# Ruling out fractional charges with products of consecutive integers: 8 electrons in 6 orbitals of NF at 1.13 Å

NF, with its nuclei 1.13 Å apart along z. We keep 8 electrons in 6 atom-centred combinations of ROHF/cc-pVTZ orbitals of the triplet, and freeze the other 8. They are 1 = px(F), 2 = py(F), 3 = sp(N→F), 4 = sp(F→N), 5 = px(N), 6 = py(N). Only h_pp and the Coulomb integrals (pp|qq) are kept, with the mean field of the other repulsion integrals included in h.

H = Σ h_pq E_pq + ½ Σ (pq|rs) (E_pq E_rs − δ_qr E_ps), where E_pq = a†_p↑ a_q↑ + a†_p↓ a_q↓. It is defined by these rounded integrals, in units of 10 millihartree, with h_pq = h_qp and (pq|rs) = (qp|rs) = (rs|pq). Any others are zero.
h11 = −567, h22 = −567, h33 = −476, h44 = −665, h55 = −399, h66 = −399
(11|11) = 94, (11|22) = 84, (11|33) = 51, (11|44) = 93, (11|55) = 41, (11|66) = 40, (22|22) = 94, (22|33) = 51, (22|44) = 93, (22|55) = 40, (22|66) = 41, (33|33) = 92, (33|44) = 67, (33|55) = 71, (33|66) = 71, (44|44) = 127, (44|55) = 48, (44|66) = 48, (55|55) = 73, (55|66) = 65, (66|66) = 73

Proved bounds with decimals are rounded down, and the gaps between bounds come from the printed numbers. Means, estimates and other approximate numbers below are rounded one at a time, so a list of them can miss its exact total in the last digit, and one that shows as zero may just be small. The bounds and gains that are used to compare choices come from unrounded coefficients, so a proof with rounded ones can differ from them. Choices that are combined are tuned again together, so their gains do not simply add.

With no hopping, H depends only on the occupations n_p, which are 0, 1 or 2 and add up to 8:
H = Σ h_pp n_p + ½ Σ (pp|pp) n_p (n_p − 1) + Σ_{p<q} (pp|qq) n_p n_q.
Its lowest value E belongs to the best way of assigning whole electrons to the atoms' orbitals. Finding that is hard in general, and a lower bound that is to stay tight as a real molecule's bonds are pulled apart has to solve a problem of this type. The aim is to prove which assignment is best without listing them all.

## Letting the occupations be any real numbers

Eliminate n6 with the total, and complete the square in each of the others. The weights are all positive, and the constant that is left gives E ≥ −2438.73. All the squares vanish when every orbital has the same potential, as in electronegativity equalization, which happens at
n ≈ (1.49, 1.49, 0.25, 2.37, 1.19, 1.19).

## A good assignment

Rounding these so as to keep their total gives the occupations 220211, with the energy −2420. Now try moving one electron at a time.
From 220211, the best moves change the energy by −9 for 1 → 3, −6 for 1 → 5, −9 for 2 → 3 and −6 for 2 → 6. Take 1 → 3.
From 121211, the best moves change the energy by 0 for 2 → 1, 3 for 3 → 5, 4 for 3 → 6 and 7 for 6 → 5. None of them lowers it, so E ≤ −2429.

## Using that they are integers

Any sum q of occupations, with signs, is an integer, so (q − k)(q − k − 1) ≥ 0 for every integer k. Products of any two of the n_p and 2 − n_p are nonnegative too. We may subtract positive multiples of these from H, so long as its quadratic part stays positive, and complete the squares again. A product can help only if it is negative where the bound is now reached. And if the proof is to be exact, the product must be zero for the best assignment.

So in each round we use the unrounded occupations to evaluate (q − k)(q − k − 1) for every short sum q, with the k that makes it lowest, and every product of two of the n_p and 2 − n_p. Each table below has up to ten of the negative ones, picked to favour those that are short, strongly negative, and zero for our assignment. Rounding their tuned multiples can make the quadratic part negative, so we try five choices of safety margin and number of decimals, and keep the first whose bound rounds up to the highest integer.

## Round 1

With sums of up to four occupations, there are 302 products to choose from.

| product | its value there | gain, if it alone is added (computed) |
| --- | --- | --- |
| (2 − n3)(2 − n4) | −0.65 | 1.7 |
| (n1 − 1)(n1 − 2) | −0.25 | 2.0 |
| (n2 − 1)(n2 − 2) | −0.25 | 2.0 |
| (n4 − 2)(n4 − 3) | −0.23 | 1.7 |
| (n5 − 1)(n5 − 2) | −0.16 | 0.2 |
| (n6 − 1)(n6 − 2) | −0.16 | 0.2 |
| n3 (n3 − 1) | −0.19 | 0.5 |
| n4 (2 − n4) | −0.88 | 1.7 |
| (n3 + n5 − 1)(n3 + n5 − 2) | −0.25 | 1.1 |
| (n3 + n6 − 1)(n3 + n6 − 2) | −0.25 | 1.1 |

Each of these is zero for 121211.

Tuning all the multiples together, and leaving out those that add little, subtract
5.8(2 − n3)(2 − n4) + 4.5(n1 − 1)(n1 − 2) + 4.4(n2 − 1)(n2 − 2) + 5.9 n3 (n3 − 1) + 3.5(n3 + n5 − 1)(n3 + n5 − 2) + 3.5(n3 + n6 − 1)(n3 + n6 − 2)
Completing the squares exactly then gives E ≥ −2431.92.

## Round 2

With the best multiples the quadratic part becomes flat in some directions, so the bound is now reached on a whole line or plane, and what matters is a product's mean over a distribution there. The distribution that the products so far can't rule out has means and variances of about
(1.71, 1.71, 0.00, 2.00, 1.29, 1.29) and (0.21, 0.21, 0.00, 0.00, 0.21, 0.21).

| product | its mean there | gain, if it alone is added (computed) |
| --- | --- | --- |
| (n1 + n2 − 3)(n1 + n2 − 4) | −0.24 | 1.8 |
| (n1 − n6)(n1 − n6 − 1) | −0.24 | 0.2 |
| (n2 − n5)(n2 − n5 − 1) | −0.24 | 0.2 |
| (n5 + n6 − 2)(n5 + n6 − 3) | −0.24 | 0.2 |
| (n1 + n2 + n3 − 3)(n1 + n2 + n3 − 4) | −0.24 | 0.2 |
| (n1 + n2 + n4 − 5)(n1 + n2 + n4 − 6) | −0.24 | 2.9 |
| (n1 + n2 − n4 − 1)(n1 + n2 − n4 − 2) | −0.24 | 0.7 |
| (n1 + n3 − n6)(n1 + n3 − n6 − 1) | −0.24 | 0.1 |
| (n3 + n5 + n6 − 2)(n3 + n5 + n6 − 3) | −0.24 | 2.9 |
| (n4 + n5 + n6 − 4)(n4 + n5 + n6 − 5) | −0.24 | 0.2 |

Each of these is zero for 121211.

Tuning all the multiples together, and leaving out those that add little, subtract in all
5(2 − n3)(2 − n4) + 4(n1 − 1)(n1 − 2) + 4(n2 − 1)(n2 − 2) + 2(n3 + n5 − 1)(n3 + n5 − 2) + 2(n3 + n6 − 1)(n3 + n6 − 2) + 6(n5 + n6 − 2)(n5 + n6 − 3) + 25(n3 + n5 + n6 − 2)(n3 + n5 + n6 − 3)
Completing the squares exactly then gives E ≥ −2429.60.

## Result

Every assignment has an integer energy, so the bound can be rounded up. That proves that E = −2429 exactly for this Hamiltonian, and that no assignment is better than 121211. Letting the occupations be any real numbers made the first bound too low by about 97 millihartree.

# The same method for 8 electrons in 6 orbitals of NF at 1.29 Å

NF, with its nuclei 1.29 Å apart along z. We keep 8 electrons in 6 atom-centred combinations of ROHF/cc-pVTZ orbitals of the triplet, and freeze the other 8. They are 1 = px(F), 2 = py(F), 3 = sp(N→F), 4 = sp(F→N), 5 = px(N), 6 = py(N). Only h_pp and the Coulomb integrals (pp|qq) are kept, with the mean field of the other repulsion integrals included in h.

H = Σ h_pq E_pq + ½ Σ (pq|rs) (E_pq E_rs − δ_qr E_ps), where E_pq = a†_p↑ a_q↑ + a†_p↓ a_q↓. It is defined by these rounded integrals, in units of 10 millihartree, with h_pq = h_qp and (pq|rs) = (qp|rs) = (rs|pq). Any others are zero.
h11 = −545, h22 = −545, h33 = −442, h44 = −621, h55 = −378, h66 = −378
(11|11) = 92, (11|22) = 83, (11|33) = 45, (11|44) = 90, (11|55) = 37, (11|66) = 36, (22|22) = 92, (22|33) = 45, (22|44) = 90, (22|55) = 36, (22|66) = 37, (33|33) = 88, (33|44) = 58, (33|55) = 70, (33|66) = 70, (44|44) = 117, (44|55) = 43, (44|66) = 43, (55|55) = 73, (55|66) = 66, (66|66) = 73

With no hopping, H depends only on the occupations n_p, which are 0, 1 or 2 and add up to 8:
H = Σ h_pp n_p + ½ Σ (pp|pp) n_p (n_p − 1) + Σ_{p<q} (pp|qq) n_p n_q.
Its lowest value E belongs to the best way of assigning whole electrons to the atoms' orbitals.

## Letting the occupations be any real numbers

Eliminate n6 with the total, and complete the square in each of the others. The weights are all positive, and the constant that is left gives E ≥ −2317.86. All the squares vanish when every orbital has the same potential, as in electronegativity equalization, which happens at
n ≈ (1.55, 1.55, 0.63, 2.19, 1.04, 1.04).

## A good assignment

Rounding these so as to keep their total gives the occupations 211211, with the energy −2312. Now try moving one electron at a time.
From 211211, the best moves change the energy by 0 for 1 → 2, 8 for 3 → 5, 7 for 3 → 6 and 6 for 5 → 6. None of them lowers it, so E ≤ −2312.

## Round 1

With sums of up to four occupations, there are 302 products to choose from.

| product | its value there | gain, if it alone is added (computed) |
| --- | --- | --- |
| (n1 − 1)(n1 − 2) | −0.25 | 1.5 |
| (n2 − 1)(n2 − 2) | −0.25 | 1.5 |
| (n4 − 2)(n4 − 3) | −0.15 | 0.4 |
| n3 (n3 − 1) | −0.23 | 1.0 |
| (n1 + n5 − 2)(n1 + n5 − 3) | −0.24 | 0.6 |
| (n1 + n6 − 2)(n1 + n6 − 3) | −0.24 | 0.5 |
| (n2 + n5 − 2)(n2 + n5 − 3) | −0.24 | 0.5 |
| (n2 + n6 − 2)(n2 + n6 − 3) | −0.24 | 0.6 |
| (n3 + n5 − 1)(n3 + n5 − 2) | −0.22 | 0.6 |
| (n3 + n6 − 1)(n3 + n6 − 2) | −0.22 | 0.6 |

Each of these is zero for 211211.

Tuning all the multiples together, and leaving out those that add little, subtract
3(n1 − 1)(n1 − 2) + 3(n2 − 1)(n2 − 2) + 4 n3 (n3 − 1) + 2(n3 + n5 − 1)(n3 + n5 − 2) + 2(n3 + n6 − 1)(n3 + n6 − 2)
Completing the squares exactly then gives E ≥ −2314.97.

## Round 2

With the best multiples the quadratic part becomes flat in some directions, so the bound is now reached on a whole line or plane, and what matters is a product's mean over a distribution there. The distribution that the products so far can't rule out has means and variances of about
(1.59, 1.59, 1.00, 2.05, 0.88, 0.88) and (0.24, 0.24, 0.00, 0.00, 0.10, 0.10).

| product | its mean there | gain, if it alone is added (computed) |
| --- | --- | --- |
| (n1 + n2 − 3)(n1 + n2 − 4) | −0.15 | 0.3 |
| (n1 + n5 − 2)(n1 + n5 − 3) | −0.22 | 0.2 |
| (n1 − n6)(n1 − n6 − 1) | −0.18 | 0.1 |
| (n2 + n6 − 2)(n2 + n6 − 3) | −0.22 | 0.2 |
| (n2 − n5)(n2 − n5 − 1) | −0.18 | 0.1 |
| (n5 + n6 − 1)(n5 + n6 − 2) | −0.18 | 0.3 |
| (n1 + n3 + n5 − 3)(n1 + n3 + n5 − 4) | −0.22 | 0.2 |
| (n1 + n4 + n5 − 4)(n1 + n4 + n5 − 5) | −0.22 | 0.2 |
| (n2 + n3 + n6 − 3)(n2 + n3 + n6 − 4) | −0.22 | 0.2 |
| (n2 + n4 + n6 − 4)(n2 + n4 + n6 − 5) | −0.22 | 0.2 |

Each of these is zero for 211211.

Tuning all the multiples together, and leaving out those that add little, subtract in all
3.6(n1 − 1)(n1 − 2) + 4.3(n2 − 1)(n2 − 2) + 3.9 n3 (n3 − 1) + 2.9(n3 + n5 − 1)(n3 + n5 − 2) + 2.9(n3 + n6 − 1)(n3 + n6 − 2) + 2(n1 + n2 − 3)(n1 + n2 − 4) + 0.8(n2 + n6 − 2)(n2 + n6 − 3) + 1.5(n5 + n6 − 1)(n5 + n6 − 2)
Completing the squares exactly then gives E ≥ −2313.66.

## Round 3

With the best multiples the quadratic part becomes flat in some directions, so the bound is now reached on a whole line or plane, and what matters is a product's mean over a distribution there. The distribution that the products so far can't rule out has means and variances of about
(1.74, 1.26, 0.89, 2.20, 0.88, 1.03) and (0.19, 0.19, 0.10, 0.01, 0.07, 0.16).

| product | its mean there | gain, if it alone is added (computed) |
| --- | --- | --- |
| (n4 − 2)(n4 − 3) | −0.15 | 0.4 |
| n1 (2 − n4) | −0.33 | 0.5 |
| n4 (2 − n4) | −0.44 | 1.2 |
| (n1 + n5 − 2)(n1 + n5 − 3) | −0.18 | 0.1 |
| (n2 − n5)(n2 − n5 − 1) | −0.19 | 0.1 |
| (n4 − n5 − 1)(n4 − n5 − 2) | −0.12 | 0.0 |
| (n1 + n2 + n4 − 5)(n1 + n2 + n4 − 6) | −0.16 | 1.6 |
| (n2 + n4 − n5 − 2)(n2 + n4 − n5 − 3) | −0.17 | 0.0 |
| (n3 + n5 + n6 − 2)(n3 + n5 + n6 − 3) | −0.16 | 1.6 |
| (n2 + n3 + n4 − n5 − 3)(n2 + n3 + n4 − n5 − 4) | −0.23 | 0.0 |

Each of these is zero for 211211.

Tuning all the multiples together, and leaving out those that add little, subtract in all
4(n1 − 1)(n1 − 2) + 4(n2 − 1)(n2 − 2) + 3 n3 (n3 − 1) + (n4 − 2)(n4 − 3) + 21(n3 + n5 + n6 − 2)(n3 + n5 + n6 − 3)
Completing the squares exactly then gives E ≥ −2312.26.

## Result

Every assignment has an integer energy, so the bound can be rounded up. That proves that E = −2312 exactly for this Hamiltonian, and that no assignment is better than 211211. Letting the occupations be any real numbers made the first bound too low by about 59 millihartree.

# The same method for 8 electrons in 6 orbitals of NF at 1.85 Å

NF, with its nuclei 1.85 Å apart along z. We keep 8 electrons in 6 atom-centred combinations of ROHF/cc-pVTZ orbitals of the triplet, and freeze the other 8. They are 1 = px(F), 2 = py(F), 3 = p(N→F), 4 = p(F→N), 5 = px(N), 6 = py(N). Only h_pp and the Coulomb integrals (pp|qq) are kept, with the mean field of the other repulsion integrals included in h.

H = Σ h_pq E_pq + ½ Σ (pq|rs) (E_pq E_rs − δ_qr E_ps), where E_pq = a†_p↑ a_q↑ + a†_p↓ a_q↓. It is defined by these rounded integrals, in units of 10 millihartree, with h_pq = h_qp and (pq|rs) = (qp|rs) = (rs|pq). Any others are zero.
h11 = −497, h22 = −497, h33 = −346, h44 = −517, h55 = −323, h66 = −323
(11|11) = 89, (11|22) = 80, (11|33) = 31, (11|44) = 82, (11|55) = 27, (11|66) = 27, (22|22) = 89, (22|33) = 31, (22|44) = 82, (22|55) = 27, (22|66) = 27, (33|33) = 75, (33|44) = 36, (33|55) = 67, (33|66) = 67, (44|44) = 94, (44|55) = 30, (44|66) = 30, (55|55) = 75, (55|66) = 67, (66|66) = 75

With no hopping, H depends only on the occupations n_p, which are 0, 1 or 2 and add up to 8:
H = Σ h_pp n_p + ½ Σ (pp|pp) n_p (n_p − 1) + Σ_{p<q} (pp|qq) n_p n_q.
Its lowest value E belongs to the best way of assigning whole electrons to the atoms' orbitals.

## Letting the occupations be any real numbers

Eliminate n6 with the total, and complete the square in each of the others. The weights are all positive, and the constant that is left gives E ≥ −2041.00. All the squares vanish when every orbital has the same potential, as in electronegativity equalization, which happens at
n ≈ (1.75, 1.75, 0.76, 1.80, 0.98, 0.98).

## A good assignment

Rounding these so as to keep their total gives the occupations 121211, with the energy −2034. Now try moving one electron at a time.
From 121211, the best moves change the energy by 0 for 2 → 1, 7 for 3 → 5, 7 for 3 → 6 and 0 for 4 → 1. None of them lowers it, so E ≤ −2034.

## Round 1

With sums of up to four occupations, there are 302 products to choose from.

| product | its value there | gain, if it alone is added (computed) |
| --- | --- | --- |
| (n1 − 1)(n1 − 2) | −0.19 | 0.4 |
| (n2 − 1)(n2 − 2) | −0.19 | 0.4 |
| (n4 − 1)(n4 − 2) | −0.16 | 0.3 |
| n3 (n3 − 1) | −0.18 | 0.3 |
| (n1 + n2 − 3)(n1 + n2 − 4) | −0.25 | 1.6 |
| (n1 + n3 − 2)(n1 + n3 − 3) | −0.25 | 0.7 |
| (n1 + n4 − 3)(n1 + n4 − 4) | −0.25 | 1.3 |
| (n2 + n3 − 2)(n2 + n3 − 3) | −0.25 | 0.7 |
| (n2 + n4 − 3)(n2 + n4 − 4) | −0.25 | 1.3 |
| (n3 + n4 − 2)(n3 + n4 − 3) | −0.25 | 0.7 |

Each of these is zero for 121211.

Tuning all the multiples together, and leaving out those that add little, subtract
3 n3 (n3 − 1) + 4(n1 + n2 − 3)(n1 + n2 − 4) + 4(n1 + n4 − 3)(n1 + n4 − 4) + 4(n2 + n4 − 3)(n2 + n4 − 4)
Completing the squares exactly then gives E ≥ −2037.69.

## Round 2

With the best multiples the quadratic part becomes flat in some directions, so the bound is now reached on a whole line or plane, and what matters is a product's mean over a distribution there. The distribution that the products so far can't rule out has means and variances of about
(1.70, 1.70, 0.97, 1.87, 0.88, 0.88) and (0.23, 0.23, 0.03, 0.26, 0.01, 0.01).

| product | its mean there | gain, if it alone is added (computed) |
| --- | --- | --- |
| n5 (n5 − 1) | −0.10 | 0.1 |
| n6 (n6 − 1) | −0.10 | 0.1 |
| (n3 + n5 − 1)(n3 + n5 − 2) | −0.12 | 0.1 |
| (n3 + n6 − 1)(n3 + n6 − 2) | −0.12 | 0.1 |
| (n5 + n6 − 1)(n5 + n6 − 2) | −0.16 | 0.1 |
| (n1 + n2 + n4 − 5)(n1 + n2 + n4 − 6) | −0.20 | 3.2 |
| (n1 + n2 − n3 − 2)(n1 + n2 − n3 − 3) | −0.15 | 0.1 |
| (n3 + n5 + n6 − 2)(n3 + n5 + n6 − 3) | −0.20 | 3.2 |
| (n1 + n2 + n4 − n5 − 4)(n1 + n2 + n4 − n5 − 5) | −0.24 | 0.7 |
| (n1 + n2 + n4 − n6 − 4)(n1 + n2 + n4 − n6 − 5) | −0.24 | 0.7 |

Each of these is zero for 121211.

Tuning all the multiples together, and leaving out those that add little, subtract in all
4(n1 + n2 − 3)(n1 + n2 − 4) + 4(n1 + n4 − 3)(n1 + n4 − 4) + 4(n2 + n4 − 3)(n2 + n4 − 4) + (n1 + n2 − n3 − 2)(n1 + n2 − n3 − 3) + 24(n3 + n5 + n6 − 2)(n3 + n5 + n6 − 3)
Completing the squares exactly then gives E ≥ −2034.26.

## Result

Every assignment has an integer energy, so the bound can be rounded up. That proves that E = −2034 exactly for this Hamiltonian, and that no assignment is better than 121211. Letting the occupations be any real numbers made the first bound too low by about 70 millihartree.

# The same method for 8 electrons in 7 orbitals of the molecule C=NSCO with the three bonds at C1 in one plane

The molecule C₂H₅NOS (SMILES C=NSCO, with its heavy atoms numbered from the left), with the three bonds at C1 in one plane. Bond lengths in Å: C1–N 1.26; N–S 1.65. We keep 8 electrons in 7 atom-centred combinations of RHF/6-31G orbitals, and freeze the other 40. They are 1 = sp(C1→N), 2 = sp(N→C1), 3 = sp(N→S), 4 = sp(S→N), 5 = sp(N), 6 = p(C1), 7 = p(N). Only h_pp and the Coulomb integrals (pp|qq) are kept, with the mean field of the other repulsion integrals included in h.

H = Σ h_pq E_pq + ½ Σ (pq|rs) (E_pq E_rs − δ_qr E_ps), where E_pq = a†_p↑ a_q↑ + a†_p↓ a_q↓. It is defined by these rounded integrals, in millihartree, with h_pq = h_qp and (pq|rs) = (qp|rs) = (rs|pq). Any others are zero.
h11 = −3520, h22 = −4995, h33 = −4823, h44 = −2713, h55 = −4388, h66 = −2952, h77 = −4500
(11|11) = 801, (11|22) = 584, (11|33) = 425, (11|44) = 250, (11|55) = 391, (11|66) = 605, (11|77) = 437, (22|22) = 1018, (22|33) = 747, (22|44) = 336, (22|55) = 645, (22|66) = 422, (22|77) = 741, (33|33) = 903, (33|44) = 434, (33|55) = 631, (33|66) = 331, (33|77) = 700, (44|44) = 562, (44|55) = 322, (44|66) = 222, (44|77) = 348, (55|55) = 746, (55|66) = 311, (55|77) = 633, (66|66) = 594, (66|77) = 348, (77|77) = 729

With no hopping, H depends only on the occupations n_p, which are 0, 1 or 2 and add up to 8:
H = Σ h_pp n_p + ½ Σ (pp|pp) n_p (n_p − 1) + Σ_{p<q} (pp|qq) n_p n_q.
Its lowest value E belongs to the best way of assigning whole electrons to the atoms' orbitals.

## Letting the occupations be any real numbers

Eliminate n7 with the total, and complete the square in each of the others. The weights are all positive, and the constant that is left gives E ≥ −18907.4. All the squares vanish when every orbital has the same potential, as in electronegativity equalization, which happens at
n ≈ (0.20, 1.44, 1.83, 0.75, 2.25, 1.42, 0.12).

## A good assignment

Rounding these so as to keep their total gives the occupations 0221210, with the energy −18784. Now try moving one electron at a time.
From 0221210, the best moves change the energy by −14 for 2 → 1, 5 for 2 → 6, 38 for 2 → 7 and 43 for 3 → 7. Take 2 → 1.
From 1121210, the best moves change the energy by 14 for 1 → 2, 19 for 1 → 6, 52 for 1 → 7 and 61 for 3 → 7. None of them lowers it, so E ≤ −18798.

## Round 1

With sums of up to four occupations, there are 560 products to choose from.

| product | its value there | gain, if it alone is added (computed) |
| --- | --- | --- |
| (n2 − 1)(n2 − 2) | −0.25 | 21 |
| (n3 − 1)(n3 − 2) | −0.14 | 3 |
| (n5 − 2)(n5 − 3) | −0.19 | 6 |
| (n6 − 1)(n6 − 2) | −0.24 | 13 |
| n1 (n1 − 1) | −0.16 | 3 |
| n4 (n4 − 1) | −0.19 | 13 |
| n5 (2 − n5) | −0.55 | 6 |
| (n1 + n5 − 2)(n1 + n5 − 3) | −0.25 | 8 |
| (n2 + n7 − 1)(n2 + n7 − 2) | −0.25 | 10 |
| (n6 + n7 − 1)(n6 + n7 − 2) | −0.25 | 7 |

Each of these is zero for 1121210.

Tuning all the multiples together, and leaving out those that add little, subtract
89.7(n2 − 1)(n2 − 2) + 35.9(n3 − 1)(n3 − 2) + 32.3(n6 − 1)(n6 − 2) + 108.9 n4 (n4 − 1) + 19.2 n5 (2 − n5) + 29.2(n2 + n7 − 1)(n2 + n7 − 2) + 16.6(n6 + n7 − 1)(n6 + n7 − 2)
Completing the squares exactly then gives E ≥ −18845.7.

## Round 2

With the best multiples the quadratic part becomes flat in some directions, so the bound is now reached on a whole line or plane, and what matters is a product's mean over a distribution there. The distribution that the products so far can't rule out has means and variances of about
(0.52, 1.16, 1.88, 0.99, 1.99, 1.03, 0.43) and (0.07, 0.13, 0.10, 0.01, 0.02, 0.03, 0.11).

| product | its mean there | gain, if it alone is added (computed) |
| --- | --- | --- |
| n1 (n1 − 1) | −0.18 | 2 |
| n7 (n7 − 1) | −0.14 | 1 |
| (n1 + n2 − 1)(n1 + n2 − 2) | −0.17 | 1 |
| (n1 + n4 − 1)(n1 + n4 − 2) | −0.20 | 2 |
| (n1 + n6 − 1)(n1 + n6 − 2) | −0.23 | 21 |
| (n1 − n3 + 2)(n1 − n3 + 1) | −0.22 | 3 |
| (n1 − n5 + 2)(n1 − n5 + 1) | −0.23 | 3 |
| (n5 + n7 − 2)(n5 + n7 − 3) | −0.19 | 2 |
| (n6 − n7)(n6 − n7 − 1) | −0.21 | 1 |
| (n1 + n4 + n6 − 2)(n1 + n4 + n6 − 3) | −0.25 | 27 |

Each of these is zero for 1121210.

Tuning all the multiples together, and leaving out those that add little, subtract in all
61(n2 − 1)(n2 − 2) + 36(n3 − 1)(n3 − 2) + 34(n6 − 1)(n6 − 2) + 79 n4 (n4 − 1) + 16 n5 (2 − n5) + 18(n2 + n7 − 1)(n2 + n7 − 2) + 14 n1 (n1 − 1) + 26(n1 + n2 − 1)(n1 + n2 − 2) + 103(n1 + n6 − 1)(n1 + n6 − 2) + 115(n1 + n4 + n6 − 2)(n1 + n4 + n6 − 3)
Completing the squares exactly then gives E ≥ −18798.4.

## Result

Every assignment has an integer energy, so the bound can be rounded up. That proves that E = −18798 exactly for this Hamiltonian, and that no assignment is better than 1121210. Letting the occupations be any real numbers made the first bound too low by about 109 millihartree.

# The same method for 8 electrons in 7 orbitals of the molecule C=NSCO with the three bonds at C1 each 24° out of plane

The molecule C₂H₅NOS (SMILES C=NSCO, with its heavy atoms numbered from the left), with the three bonds at C1 each 24° out of plane. Bond lengths in Å: C1–N 1.26; N–S 1.65. We keep 8 electrons in 7 atom-centred combinations of RHF/6-31G orbitals, and freeze the other 40. They are 1 = sp(C1→N), 2 = sp(N→C1), 3 = sp(N→S), 4 = sp(S→N), 5 = sp(N), 6 = p(C1), 7 = p(N). Only h_pp and the Coulomb integrals (pp|qq) are kept, with the mean field of the other repulsion integrals included in h.

H = Σ h_pq E_pq + ½ Σ (pq|rs) (E_pq E_rs − δ_qr E_ps), where E_pq = a†_p↑ a_q↑ + a†_p↓ a_q↓. It is defined by these rounded integrals, in millihartree, with h_pq = h_qp and (pq|rs) = (qp|rs) = (rs|pq). Any others are zero.
h11 = −3486, h22 = −4969, h33 = −4801, h44 = −2717, h55 = −4382, h66 = −2956, h77 = −4449
(11|11) = 796, (11|22) = 580, (11|33) = 422, (11|44) = 249, (11|55) = 388, (11|66) = 595, (11|77) = 431, (22|22) = 1015, (22|33) = 749, (22|44) = 336, (22|55) = 646, (22|66) = 413, (22|77) = 736, (33|33) = 906, (33|44) = 434, (33|55) = 639, (33|66) = 326, (33|77) = 697, (44|44) = 562, (44|55) = 323, (44|66) = 221, (44|77) = 349, (55|55) = 758, (55|66) = 305, (55|77) = 633, (66|66) = 610, (66|77) = 340, (77|77) = 720

With no hopping, H depends only on the occupations n_p, which are 0, 1 or 2 and add up to 8:
H = Σ h_pp n_p + ½ Σ (pp|pp) n_p (n_p − 1) + Σ_{p<q} (pp|qq) n_p n_q.
Its lowest value E belongs to the best way of assigning whole electrons to the atoms' orbitals.

## Letting the occupations be any real numbers

Eliminate n7 with the total, and complete the square in each of the others. The weights are all positive, and the constant that is left gives E ≥ −18811.6. All the squares vanish when every orbital has the same potential, as in electronegativity equalization, which happens at
n ≈ (0.06, 1.55, 1.76, 0.79, 2.20, 1.60, 0.04).

## A good assignment

Rounding these so as to keep their total gives the occupations 0121220, with the energy −18702. Now try moving one electron at a time.
From 0121220, the best moves change the energy by 31 for 3 → 2, 52 for 4 → 7, 8 for 6 → 1 and 35 for 6 → 2. None of them lowers it, so E ≤ −18702.

## Round 1

With sums of up to four occupations, there are 560 products to choose from.

| product | its value there | gain, if it alone is added (computed) |
| --- | --- | --- |
| (n2 − 1)(n2 − 2) | −0.25 | 22 |
| (n3 − 1)(n3 − 2) | −0.18 | 6 |
| (n5 − 2)(n5 − 3) | −0.16 | 4 |
| (n6 − 1)(n6 − 2) | −0.24 | 13 |
| n4 (n4 − 1) | −0.17 | 9 |
| (n1 + n2 − 1)(n1 + n2 − 2) | −0.24 | 12 |
| (n2 + n7 − 1)(n2 + n7 − 2) | −0.24 | 9 |
| (n3 + n4 − 2)(n3 + n4 − 3) | −0.25 | 19 |
| (n3 + n6 − 3)(n3 + n6 − 4) | −0.23 | 6 |
| (n4 + n6 − 2)(n4 + n6 − 3) | −0.24 | 13 |

Each of these is zero for 0121220.

Tuning all the multiples together, and leaving out those that add little, subtract
70.4(n2 − 1)(n2 − 2) + 38.5(n6 − 1)(n6 − 2) + 45.3 n4 (n4 − 1) + 27.2(n1 + n2 − 1)(n1 + n2 − 2) + 26.9(n2 + n7 − 1)(n2 + n7 − 2) + 66.9(n3 + n4 − 2)(n3 + n4 − 3) + 37.2(n4 + n6 − 2)(n4 + n6 − 3)
Completing the squares exactly then gives E ≥ −18743.5.

## Round 2

With the best multiples the quadratic part becomes flat in some directions, so the bound is now reached on a whole line or plane, and what matters is a product's mean over a distribution there. The distribution that the products so far can't rule out has means and variances of about
(0.02, 1.90, 1.79, 1.00, 2.18, 1.54, −0.41) and (0.25, 0.09, 0.13, 0.00, 0.00, 0.25, 0.08).

| product | its mean there | gain, if it alone is added (computed) |
| --- | --- | --- |
| (n5 − 2)(n5 − 3) | −0.14 | 2 |
| n5 n7 | −0.91 | 3 |
| n7 (2 − n7) | −1.07 | 3 |
| n7 (n7 + 1) | −0.17 | 1 |
| (n1 + n6 − 1)(n1 + n6 − 2) | −0.25 | 30 |
| (n2 + n3 − 3)(n2 + n3 − 4) | −0.19 | 2 |
| (n3 + n7 − 1)(n3 + n7 − 2) | −0.19 | 3 |
| (n4 + n7)(n4 + n7 − 1) | −0.20 | 2 |
| (n1 + n4 + n6 − 2)(n1 + n4 + n6 − 3) | −0.24 | 28 |
| (n1 + n6 − n4)(n1 + n6 − n4 − 1) | −0.25 | 7 |

Each of these is zero for 0121220.

Tuning all the multiples together, and leaving out those that add little, subtract in all
81(n2 − 1)(n2 − 2) + 44(n6 − 1)(n6 − 2) + 69 n4 (n4 − 1) + 26(n1 + n2 − 1)(n1 + n2 − 2) + 14(n2 + n7 − 1)(n2 + n7 − 2) + 59(n3 + n4 − 2)(n3 + n4 − 3) + 29(n4 + n6 − 2)(n4 + n6 − 3) + 9 n7 (2 − n7) + 82(n1 + n6 − 1)(n1 + n6 − 2) + 88(n1 + n4 + n6 − 2)(n1 + n4 + n6 − 3)
Completing the squares exactly then gives E ≥ −18702.3.

## Result

Every assignment has an integer energy, so the bound can be rounded up. That proves that E = −18702 exactly for this Hamiltonian, and that no assignment is better than 0121220. Letting the occupations be any real numbers made the first bound too low by about 110 millihartree.